Bounds on Li₂He⁶⁺ (line with spacings R and 3R/2, R = 1 bohr) carried over from other molecules

Two electrons move in the continuum around fixed nuclei: Li(1), Li(2) and He lie on a line in that order, with spacings R and 3R/2, where R = 1. In atomic units Ĥ = h₁ + h₂ + 1/r₁₂, with h = −∇²/2 − 3/r_Li(1) − 3/r_Li(2) − 2/r_He. Energies omit the nuclear repulsion, 9/1 + 6/1.5 + 6/2.5 = 15.4. The point group is C∞v, of whose rotations about the z axis only multiples of 45° are used to sort the states. How well do certified results for other charges and sizes bound the energy E of its lowest singlet and triplet, with no new integral?

Bounds are rounded outwards (lower ones down, upper ones up), with L/κ and its weighted sum rounded down. Percentages come from the printed numbers.

Let another molecule have the certified lower bound L, and fit on some of these centres when enlarged κ times. Scaling gives κT − ΣZ/r + 1/r₁₂ ≥ L/κ with its charges Z, where T is the kinetic energy. From a library of solved molecules of comparable charge and size, a linear program picks some, with weights w that use no more repulsion than Ĥ has (Σw ≤ 1), and leave a share t = 1 − Σwκ ≥ 0 of T. If charges totalling z are still missing, they and tT are bounded like a hydrogenic atom, which costs z²/t for singlets and 5z²/(8t) for triplets. Then E is at least Σ wL/κ less that cost. Each row names a molecule, its charges and the centres that it is put on, and κ is the first two centres' distance here over that in the molecule (rounded up if irrational).

singlets of diatomics | L | κ | Z at Li(1) | Z at Li(2) | Z at He | L/κ | w
Li₂⁴⁺ (3, 3) on Li(1), Li(2) | −13.512 | 1/1.25 = 0.8 | 3 | 3 | 0 | −16.890 | 0.08
Li₂⁴⁺ (3, 3) on Li(2), He | −11.539 | 1.5/2 = 0.75 | 0 | 3 | 3 | −15.386 | 0.2
Be₂⁶⁺ (4, 4) on Li(1), Li(2) | −23.854 | 1/1 = 1 | 4 | 4 | 0 | −23.854 | 0.44
B₂⁸⁺ (5, 5) on Li(2), He | −32.327 | 1.5/1.25 = 1.2 | 0 | 5 | 5 | −26.940 | 0.08
B₂⁸⁺ (5, 5) on Li(1), He | −29.508 | 2.5/2 = 1.25 | 5 | 0 | 5 | −23.607 | 0.2
weighted sum |  | 1 | 3 | 3 | 2 | −21.8008 | 1

No charge is missing, so E ≥ −21.8008.

singlets of up to three centres | L | κ | Z at Li(1) | Z at Li(2) | Z at He | L/κ | w
He₃⁴⁺ (2, 2, 2) on Li(1), Li(2), He | −8.655 | 1/1.25 = 0.8 | 2 | 2 | 2 | −10.819 | 4/9
Li₃⁷⁺ (3, 3, 3) on Li(1), Li(2), He | −20.675 | 1/0.8 = 1.25 | 3 | 3 | 3 | −16.540 | 10/27
B₂⁸⁺ (5, 5) on Li(1), Li(2) | −32.327 | 1/1.25 = 0.8 | 5 | 5 | 0 | −40.409 | 1/9
C₂¹⁰⁺ (6, 6) on Li(1), Li(2) | −50.861 | 1/0.8 = 1.25 | 6 | 6 | 0 | −40.689 | 2/27
weighted sum |  | 1 | 3 | 3 | 2 | −18.4383 | 1

No charge is missing, so E ≥ −18.4383. From above, the library's best singlet trial function for this shape, that of Li₂H⁵⁺ (3, 3, 1) on Li(1), Li(2), He, with κ = 1, has T ≤ 8.093, 1/r₁₂ ≤ 1.362 and Σ1/r ≥ 3.887 at Li(1), 4.233 at Li(2) and 1.067 at He, so E ≤ 8.093 + (1.362 − 3·3.887 − 3·4.233 − 2·1.067) ≤ −17.039.

triplets of diatomics | L | κ | Z at Li(1) | Z at Li(2) | Z at He | L/κ | w
LiHe³⁺ (3, 2) on Li(2), He | −8.111 | 1.5/2.5 = 0.6 | 0 | 3 | 2 | −13.519 | 1/9
Li₂⁴⁺ (3, 3) on Li(1), Li(2) | −12.860 | 1/1.25 = 0.8 | 3 | 3 | 0 | −16.075 | 1/3
Be₂⁶⁺ (4, 4) on Li(1), Li(2) | −22.842 | 1/1 = 1 | 4 | 4 | 0 | −22.842 | 2/9
B₂⁸⁺ (5, 5) on Li(1), He | −29.508 | 2.5/2 = 1.25 | 5 | 0 | 5 | −23.607 | 2/9
NC¹¹⁺ (7, 6) on Li(2), He | −54.574 | 1.5/1 = 1.5 | 0 | 7 | 6 | −36.383 | 1/9
weighted sum |  | 1 | 3 | 3 | 2 | −21.2250 | 1

No charge is missing, so E ≥ −21.2250.

triplets of up to three centres | L | κ | Z at Li(1) | Z at Li(2) | Z at He | L/κ | w
BeHe₂⁶⁺ (2, 4, 2) on Li(1), Li(2), He | −16.701 | 1/1 = 1 | 2 | 4 | 2 | −16.701 | 0.5
BeHe₂⁶⁺ (4, 2, 2) on Li(1), Li(2), He | −16.608 | 1/1 = 1 | 4 | 2 | 2 | −16.608 | 0.5
weighted sum |  | 1 | 3 | 3 | 2 | −16.6545 | 1

No charge is missing, so E ≥ −16.6545. From above, the library's best triplet trial function for this shape, that of Li₂H⁵⁺ (3, 3, 1) on Li(1), Li(2), He, with κ = 1, has T ≤ 10.403, 1/r₁₂ ≤ 0.931 and Σ1/r ≥ 4.138 at Li(1), 4.155 at Li(2) and 1.084 at He, so E ≤ 10.403 + (0.931 − 3·4.138 − 3·4.155 − 2·1.084) ≤ −15.713.

Solving this system directly shows the losses. In brackets is each bound's distance from the direct upper bound, relative to the ionization energy (the ion's ground energy, from a separate trial function, less this level's upper bound: −9.273 + 17.058 = 7.785 for ¹Σ⁺, −9.273 + 15.732 = 6.459 for ³Σ⁺):

spin | direct enclosure | direct, without electron repulsion | carried lower bounds | carried upper bound
singlet | [−17.0587503, −17.0586679] | −18.562 (19%) | −21.8008 (61%), −18.4383 (18%) | −17.039 (0.25%)
triplet | [−15.7328532, −15.7327868] | −16.686 (15%) | −21.2250 (85%), −16.6545 (14%) | −15.713 (0.31%)

The carried bounds alone put the triplet at least 0.3845 above the singlet.